The saturation field of the Kondo–Heisenberg model on the trellis lattice

Spin-½ electrons move on an infinite two-dimensional lattice with sites A and B in each cell. Each site i also has a localized spin ½, labelled i′. Each cell's bonds, with the far end's cell offset in brackets, are of three types:
  α (legs): A–A(1,0), B–B(1,0), with t = 1, J′ = 0.5
  β (rungs): A–B, with t = 1, J′ = 0.5
  γ (between ladders): B–A(0,1), B–A(1,1), with t = 0.5, J′ = 0.12
Each site has five bonds.

  H = Σ_bonds [−t T_ij + J′ S_i′·S_j′] + Σ_sites J_K S_i·S_i′,

with T_ij = Σ_σ (c†_iσ c_jσ + h.c.), n_i = n_i↑ + n_i↓ and S_i the spin at i. Here J_K = 3. There is n = 1 electron per site. A field adds −ω times the total Sᶻ. What is the least ω = ω_c at which the state with all spins up is a ground state?

Bounds are rounded outwards (lower ones down, upper ones up), and Lanczos's values of Δ up. Percentages come from the printed bounds.

A lower bound on ω_c. The polarized state cannot hop, and is an eigenstate of H with energy 0.9675 per site. If one flipped spin changes H by Δ, a dilute gas of them wins for ω < −Δ. Apply 3 S⁻_A − S⁻_A′ − 3 S⁻_B + S⁻_B′, summed over the cells R with phase exp(ik·R) at k = (π, 0). Lanczos's recursion from this state has the diagonal elements −2.562, ≈−0.70478, ≈−1.9820, ≈−1.3189, ≈−1.3664 and squared couplings 14.542596, ≈12.756, ≈14.983, ≈9.7894. Numbers marked ≈ are rounded from exact fractions, which the later steps use. Two vectors give Δ ≤ −5.5582, and further ones −6.7931, −7.5809 and −7.8567.
A larger basis has every configuration, up to translation, that H reaches in a few steps from a flip within one site. With 154 of them, the lowest Δ is about −5.360 at k = (0, 0), −5.078 at (0, π/2), −4.336 at (0, π), −7.812 at (2π/3, −2π/3), −7.438 at (2π/3, 2π/3), −8.171 at (π, 0) and −8.185 at (π, π/2). At k = (π, π/2) the proved bounds are:
steps | configurations | ω_c is at least
1 | 14 | 5.7322
2 | 34 | 7.1634
3 | 64 | 7.7506
4 | 104 | 8.0316
6 | 214 | 8.2770
9 | 454 | 8.4067
12 | 784 | 8.4572
The flip can also fall apart. A hole at k = (π, 0) changes H by at most −3.7500, and a distant down electron at k = (0, 0) by at most −4.7500, so ω_c ≥ 8.5, which is better.

An upper bound. Spread the terms of one cell of H − ωSᶻ − μ Σ n_i over equivalent places in a cluster operator h, or in several (I, II, …). The whole is then a positive sum of symmetric copies of these, so if all spins up is lowest in each, it is an exact ground state. The table has the least ω for which this was proved, with each type of term's total shared equally and with the shares optimized. In equal sharing, each of several clusters counts once for every symmetric copy that it has per cell. All sites are equivalent. Sites are named by position, so B10 is site B of cell (1,0).
row | sites | bonds | equal weights | optimized | excess over 8.5 | seconds
(a) | A00 A10; A00 B00; B00 A01 | 1α; 1β; 1γ | 11.649 | 9.677 | 14% | 0.2
(b) | A00 B00 A10; B00 A01 A11 | 1α 1β; 1α 2γ | 10.268 | 8.703 | 2.4% | 1
(c) | A00 B00 B10 A11 | 1α 1β 2γ | 10.949 | 8.668 | 2.0% | 0.7

Row (a), with sites numbered from 1 as listed, has bonds α 12 in I, β 12 in II and γ 12 in III. At ω = 9.68 and μ = 0, take
  h on I = −2 T_12 + 2.878(S_1·S_1′ + S_2·S_2′)/2 + S_1′·S_2′ − 9.611(Sᶻ_1 + Sᶻ_2)/2 − 9.61(Sᶻ_1′ + Sᶻ_2′)/2.
  h on II = −T_12 + 1.249(S_1·S_1′ + S_2·S_2′)/2 + 0.5 S_1′·S_2′ − 4.7(Sᶻ_1 + Sᶻ_2)/2 − 4.296(Sᶻ_1′ + Sᶻ_2′)/2.
  h on III = −T_12 + 1.873(S_1·S_1′ + S_2·S_2′)/2 + 0.24 S_1′·S_2′ − 5.049(Sᶻ_1 + Sᶻ_2)/2 − 5.454(Sᶻ_1′ + Sᶻ_2′)/2.
All spins up has −8.641, −4.06075 and −4.72325. With Sᶻ lower by ½, 1, 3/2, … the lowest levels exceed that by about 0.04, 0.001, 3.40, 3.68, 8.20, 9.61, 14.46, 19.22 on I; 0.02, 0.0009, 1.48, 1.61, 3.83, 4.31, 6.66, 9.00 on II; 0.03, 0.001, 1.84, 2.31, 4.62, 5.44, 8.01, 10.50 on III. So ω_c ≤ 9.68. The table's 9.677 has a separate certificate, not shown, with less rounded coefficients.

Row (c) has bonds α 23, β 12, γ 24 34. At ω = 8.67 and μ = −0.419, take
  h = −2 T_23 − T_12 − 0.5 T_24 − 0.5 T_34 + 0.706 S_1·S_1′ + 3.098 S_2·S_2′ + 2.064 S_3·S_3′ + 0.132 S_4·S_4′ + S_2′·S_3′ + 0.5 S_1′·S_2′ + 0.12 S_2′·S_4′ + 0.12 S_3′·S_4′ − 0.025 n_1 + 0.225 n_2 + 0.225 n_3 + 0.413 n_4 − 2.352 Sᶻ_1 − 8.213 Sᶻ_2 − 5.625 Sᶻ_3 − 1.15 Sᶻ_4 − 2.162 Sᶻ_1′ − 8.807 Sᶻ_2′ − 5.926 Sᶻ_3′ − 0.445 Sᶻ_4′.
All spins up has −14.567. The levels exceed that by about 0.001, 0.0008, 0.002, 0.27, 0.34, 1.23, 1.96, 3.16, 4.72, 6.49, 9.83, 12.13, 17.34, 21.24, 28.07, 34.68. So ω_c ≤ 8.67. The table's 8.668 has a separate certificate.

Row (c) is best, and equal weights reach only 10.268. Result: 8.5 ≤ ω_c ≤ 8.668. So no larger complex can lie more than 0.168 per flip below the best of the trial states. The upper bound comes from the separate certificate for row (c).